Temple and Schur bounds for V₅ as a 5-site fragment of the triangular lattice

Sites 1, 5 are V³⁺ (s = 1); sites 2, 3, 4 are V⁴⁺ (s = 1/2). H = Σ J Sᵢ·Sⱼ over 5 bonds (model values, cm⁻¹):
J = 120 on 3–4
J = 45 on 1–4
J = 40 on 2–5
J = 18 on 1–3, 4–5
Bound E(S), the lowest energy of total spin S, and find the ground state's spin.

Bounds are rounded outwards (lower ones down, upper ones up), and the terms of Schur's sum are rounded up. Errors and differences come from the printed numbers.

With S(…) summing spins, H is H₀ = 120 S₃·S₄ + 18 S₁·S(3,4) + 40 S₂·S₅ plus V = 27 S₁·S₄ + 18 S₄·S₅. If S(3,4), S(1,3,4) and S(2,5) have spins a, b and c, H₀ has Kambe's levels ε = 51 a(a+1) + 9 b(b+1) + 20 c(c+1) − 163. Piece by piece,
  18 S₄·S(1,5) ≥ −18×(1/2)×(2 + 1) = −27
  9 S₁·S₄ ≥ −9×(1/2)×(1 + 1) = −9
Pairs in several pieces get their full J: 18 + 9 = 27 on 1–4. So V ≥ −27 − 9 = −36.

By Weyl, a sector's nth level is at least its nth ε − 36; ρ is this bound for n = 2. Its first Kambe state has ⟨H⟩ = η ≥ E, where each bond of V adds J × projection factors × the dot product of the groups it joins. V's squared elements w to other states follow from 6j symbols, and only nonzero ones are listed. Temple gives E ≥ η − Σw/(ρ − η) if η < ρ. The Schur complement gives E ≥ L if L < ρ and Σ w/(ε − 36 − L) ≤ η − L.

S = 1/2, 6 multiplets: (a, b, c) = (0, 1, 1/2) at ε = −130, (0, 1, 3/2) at −70, (1, 0, 1/2) at −46, (1, 1, 1/2) at −28, …
  η = −130 + 0 + 0 = −130, and ρ = −106.
  To (1, 0, 1/2) at −46: w = 18²×1/9 = 36
  To (1, 1, 1/2) at −28: w = (3×27 − 2×18)²×1/18 = 112.5
  To (1, 1, 3/2) at 32: w = 18²×1/36 = 9
  To (1, 2, 3/2) at 68: w = 18²×5/36 = 45
  Temple: E ≥ −130 − 202.5/24 ≥ −138.44.
  Schur: L = −132.7 works, as 36/50.7 + 112.5/68.7 + 9/128.7 + 45/164.7 ≤ 0.711 + 1.638 + 0.07 + 0.274 = 2.693 ≤ 2.7.

S = 3/2, 7 multiplets: (a, b, c) = (0, 1, 1/2) at ε = −130, (0, 1, 3/2) at −70, (1, 1, 1/2) at −28, (1, 2, 1/2) at 8, …
  η = −130 + 0 + 0 = −130, and ρ = −106.
  To (1, 1, 1/2) at −28: w = (3×27 + 18)²×1/18 = 544.5
  To (1, 2, 1/2) at 8: w = 18²×5/18 = 90
  To (1, 0, 3/2) at 14: w = 18²×1/36 = 9
  To (1, 1, 3/2) at 32: w = 18²×5/72 = 22.5
  To (1, 2, 3/2) at 68: w = 18²×5/72 = 22.5
  Temple: E ≥ −130 − 688.5/24 ≥ −158.69.
  Schur: L = −138.5 works, as 544.5/74.5 + 90/110.5 + 9/116.5 + 22.5/134.5 + 22.5/170.5 ≤ 7.3088 + 0.8145 + 0.0773 + 0.1673 + 0.132 = 8.4999 ≤ 8.5.

Diagonalization certifies −132.070 ≤ E(1/2) ≤ −132.069. Errors from that upper end, relative to η − E ≈ −130 + 132.069 = 2.069, with Schur and Ritz keeping the lowest Kambe states exactly:
  Weyl: ≥ −166 (1640%)
  Temple: ≥ −138.44 (308%)
  1 state: ≥ −132.7 (30%), ≤ −130 (100%)
  2 states: ≥ −132.72 (31%), ≤ −130.00 (100%)
  3 states: ≥ −132.37 (15%), ≤ −130.62 (70%)
  5 states: ≥ −132.128 (2.9%), ≤ −131.80 (13%)
Schur's bound holds at every size, but need not rise with it.
With the true second level, about −76.97, in place of ρ, Temple's formula would give −130 − 202.5/53.03 ≈ −133.82, an error of 85%.

For other spins Weyl gives E(5/2) ≥ −106 from (0, 1, 3/2), E(7/2) ≥ 32 from (1, 2, 3/2). That leaves S = 1/2 and 3/2 open. With every sector diagonalized, E(3/2) ≤ −136.68 and any other spin has E ≥ −132.07, so 3/2 is lowest, by at least 4.61 cm⁻¹.